The spinless Salpeter equation for a particle of mass 2 in a power plus a logarithm

In the continuum in three dimensions (ħ = c = 1), H = √(p² + 4) + V(r), with V = r² + 15 ln r. Bound the lowest level E for ℓ = 0, 1 and 3. Gaps are relative to the kinetic energy, without the rest mass.

Bounds are rounded outwards (lower ones down, upper ones up). Gaps and other percentages come from the printed numbers.

Two local substitutes for the root give lower bounds. One is Herbst's inequality, which in the sector ℓ is |p| ≥ C/r with C = 2Γ(ℓ/2 + 1)²/Γ(ℓ/2 + ½)². It's applied after √(p² + 4) ≥ s|p| + 2√(1 − s²) for any s in [0, 1]. The other uses that the square root is operator monotone: for any φ(r), 4 + p² ≥ M = 4 + φ′ + (2ℓ + 2)φ/r − φ², so H ≥ V + √M if M ≥ 0. From above, the root lies below each tangent (4 + p² + μ²)/(2μ), which gives a Schrödinger operator, and Ritz's method can take it exactly in momentum space. All bounds are proved in interval arithmetic. Brackets show the gap to the best bound on the other side.

For ℓ = 0, where the kinetic energy is about 13.4 (uncertified):
- With C = 2/π and s = 1, V + C/r ≥ −32.4, with its minimum at r ≈ 0.042, so E ≥ −32.4 (59%).
- φ = 1.9/(0.1 + r) gives M = 4 + 3.8/(r(0.1 + r)) − 5.51/(0.1 + r)² and E ≥ −28.7 (32%), tightest at r ≈ 0.054.
- φ = 1.97/(0.1 + r) − 16e^(−50r) gives M = 4 + 3.94/(r(0.1 + r)) − 5.8509/(0.1 + r)² − 32e^(−50r)/r + 800e^(−50r) + 63.04e^(−50r)/(0.1 + r) − 256e^(−100r) and E ≥ −27.5 (23%), tightest at r ≈ 0.068.
- The best φ solves a Klein–Gordon problem: a validated node count shows 4 + p² ≥ max(−26.4 − V, 0)², so E ≥ −26.4 (14%).
- The nonrelativistic tangent μ = 2 adds 2 to the level of p²/4 + V, at most −14.96, so E ≤ −12.9 (101%).
- The tangent μ = 15 adds about 7.63 to the level of p²/30 + V, at most −30.14, so E ≤ −22.5 (29%).
- The radial function e^(−18r) has ⟨V⟩ ≈ −39.90 and ⟨p²⟩ = 324, so Jensen's inequality would put its kinetic term below 18.12. Its momentum density, ∝ p²/(p² + 324)⁴, gives about 15.46, so E ≤ −24.4 (15%).
- Polynomials of 4, 6 and 8 terms times e^(−20r) give E ≤ −24.462, −24.464 and −24.464 (1.1 s).
So −26.4 ≤ E ≤ −24.464, a gap of 14%. The last Ritz step gained under 0.1% of that.

For ℓ = 1, where the kinetic energy is about 13.4 (uncertified):
- With C = π/2 and s = 1, V + C/r ≥ −18.84, with its minimum at r ≈ 0.10, so E ≥ −18.9 (31%).
- φ = 17.8e^(−2r) gives M = 4 + 71.2e^(−2r)/r − 35.6e^(−2r) − 316.84e^(−4r) and E ≥ −16.1 (10%), tightest at r ≈ 0.12.
- φ = 17.86e^(−2r) − 11.88e^(−20r) gives M = 4 + 71.44e^(−2r)/r − 35.72e^(−2r) − 318.9796e^(−4r) − 47.52e^(−20r)/r + 237.6e^(−20r) + 424.3536e^(−22r) − 141.1344e^(−40r) and E ≥ −15.62 (6.6%), tightest at r ≈ 0.033 and 0.11.
- The best φ gives E ≥ −15.25 (3.8%).
- The nonrelativistic tangent μ = 2 adds 2 to the level of p²/4 + V, at most −5.876, so E ≤ −3.87 (85%).
- The tangent μ = 15 adds about 7.63333 to the level of p²/30 + V, at most −21.17332, so E ≤ −13.53 (13%).
- The radial function r e^(−17r) has ⟨V⟩ ≈ −30.278 and ⟨p²⟩ = 289, so Jensen's inequality would put its kinetic term below 17.118. Its momentum density, ∝ p⁴/(p² + 289)⁶, gives about 15.550, so E ≤ −14.72 (4.0%).
- Polynomials of 4, 6 and 8 terms times r e^(−15r) give E ≤ −14.7373, −14.7384 and −14.7386 (1.2 s).
So −15.25 ≤ E ≤ −14.7386, a gap of 3.8%. The last Ritz step gained under 0.1% of that.

For ℓ = 3, where the kinetic energy is about 13.5 (uncertified):
- With C = 9π/8 and s = 1, V + C/r ≥ −6.63, with its minimum at r ≈ 0.23, so E ≥ −6.7 (16%).
- φ = 19e^(−r) gives M = 4 + 152e^(−r)/r − 19e^(−r) − 361e^(−2r) and E ≥ −5.13 (4.6%), tightest at r ≈ 0.26.
- φ = 20e^(−r) − 14.4e^(−10r) gives M = 4 + 160e^(−r)/r − 20e^(−r) − 400e^(−2r) − 115.2e^(−10r)/r + 144e^(−10r) + 576e^(−11r) − 207.36e^(−20r) and E ≥ −4.82 (2.3%), tightest at r ≈ 0.27.
- The best φ gives E ≥ −4.63 (0.90%).
- The nonrelativistic tangent μ = 2 adds 2 to the level of p²/4 + V, at most 4.217, so E ≤ 6.22 (80%).
- The tangent μ = 15 adds about 7.633 to the level of p²/30 + V, at most −11.465, so E ≤ −3.83 (5.9%).
- The radial function r³ e^(−16r) has ⟨V⟩ ≈ −19.789 and ⟨p²⟩ = 256, so Jensen's inequality would put its kinetic term below 16.125. Its momentum density, ∝ p⁸/(p² + 256)¹⁰, gives about 15.284, so E ≤ −4.50 (0.96%).
- Polynomials of 4, 6 and 8 terms times r³ e^(−15r) give E ≤ −4.5083, −4.5089 and −4.5089 (1.2 s).
So −4.63 ≤ E ≤ −4.5089, a gap of 0.90%. The last Ritz step gained under 0.1% of that.

The step from ℓ = 0 to ℓ = 1 is therefore between 9.2 and 11.7.